Ground state of 21 particles with the Riesz repulsion 1/r² in a hard-walled disc

21 identical classical particles are confined to the disc ρ ≤ 1 in 2 dimensions. Each of the 210 pairs adds v = 1/r², with r the straight-line distance. Enclose the lowest energy E₀ over all configurations.

Bounds are rounded outwards (lower ones down, upper ones up) after allowing for numerical error, which can move even a round value. Gaps come from the printed bounds, and shares of the gap are rounded so that they add up.

The tangent in r² at r = 1.45 gives v ≥ 0.95124 − 0.22622r² (rounded outwards). All points lie in a ball of squared radius 1, so Σ_pairs r² ≤ 441, and E₀ ≥ 99. A regular 21-gon at ρ = 1 has the distances 0.298, 0.59, 0.868, 1.127, 1.36, 1.564, 1.732, 1.862, 1.95, 1.994. Unrounded, they give v = 11.2544, 2.87751, 1.32799, 0.787825, 0.540383, 0.408991, 0.333333, 0.288508, 0.263024, 0.251404, so E₀ ≤ 385.1.

The best of 600 numerical descents (5 mirror lines), with its particles grouped by ρ, and with distances and energies from the unrounded positions:
particles | ρ | azimuths φ (°) | nearest r | Σv within
1 | 0 | – | 0.518 | 0
5 | 0.518 | 60 132 204 276 348 | 0.506 | 18.626
15 | 1 | 0 24 48 72 96 120 144 168 192 216 240 264 288 312 336 | 0.412 | 140.047
Pairs between rows add 18.626 (1 with 2), 15.000 (1 with 3), 102.417 (2 with 3). The total, verified and rounded up, gives E₀ ≤ 294.72.

Let K(x, x′) = Σ_m K_m(ρ, ρ′) cos m(φ − φ′). If each K_m is a positive semidefinite form in a few functions of ρ, then Σ_ij K, with i = j included, is a sum of squares. Subtracting it and sharing the one-body terms among the pairs gives E₀ ≥ 210 min [v − 2K(x, x′) + W(x) + W(x′)] with W = −K(x, x)/20. With functions adapted to the trial configuration above, a semidefinite program picks K at sampled positions, and the minimum is then bounded rigorously on small cells that cover all positions. Its dual, the relaxed optimum, is a pair distribution that no configuration need have. The table gives its (uncertified) particle count and mean ρ in zones cut midway between the rows above. Gaps are relative to 21a|v′(a)| = 247, with a = 0.412 the median nearest distance.
functions for m = 0, 1, … | relaxed optimum | lower bound | gap | seconds
3 2 1 1 1 | 1.02 at 0.22, 0.91 at 0.5, 19.07 at 1 | 210.6 | 34% | 6.0
4 3 2 2 1 1 1 | 0.04 at 0.12, 3.06 at 0.37, 17.9 at 1 | 254.6 | 16% | 6.7
6 4 4 3 3 2 2 1 1 1 1 | 0.02 at 0.09, 5 at 0.46, 15.98 at 1 | 288.80 | 2.4% | 8.7
8 6 5 5 4 4 4 3 3 3 2 2 1 1 1 1 | 0.04 at ≈0, 5.5 at 0.47, 15.46 at 1 | 294.30 | 0.17% | 14
10 8 8 7 7 6 6 5 5 5 4 4 3 3 3 2 2 2 1 1 1 1 | 0.01 at 0.02, 5.5 at 0.47, 15.49 at 1 | 294.33 | 0.16% | 19

A harmonic costs nothing on a thin ring where its own sum vanishes. On the trial's largest row, the unrounded angles give Σ_ij cos m(φ − φ′) = 0, 0, 0, 0, 0.03, 0, 0, 0, 0, 0.11, 0, 0, 0, 0 for m = 1 to 14. Of the best kernel's gap of 0.39 (with shares from unrounded values), 21% is the trial's Σ_ij K, led by m = 10 (15%) and m = 5 (5%). Passing from sampled positions to whole cells loses 29%, and the rest is pairs above the minimum.

The number n of particles with ρ < 0.25 is 1 in the trial and 0.01 in the best kernel's relaxed optimum. Once n is fixed, pairs with two, one or no particles there can have separate minima. For n = 1 a new kernel gives 20 × 1.48218 + 190 × 1.39422 ≥ 294.54. One more kernel is made for n = 0 and one for n = 2 to 21 together (33 s in all), and each n takes the best bound from any kernel, the earlier ones included:
n | E, at least
0 | 294.33
1 | 294.54
2 | 297.13
3 | 300.27
4 to 21 | 303.57
Bounds above 294.72 rule out all but n = 0 and 1 for a ground state. In all, 294.33 ≤ E₀ ≤ 294.72, a gap of 0.16% against the tangent's 79%.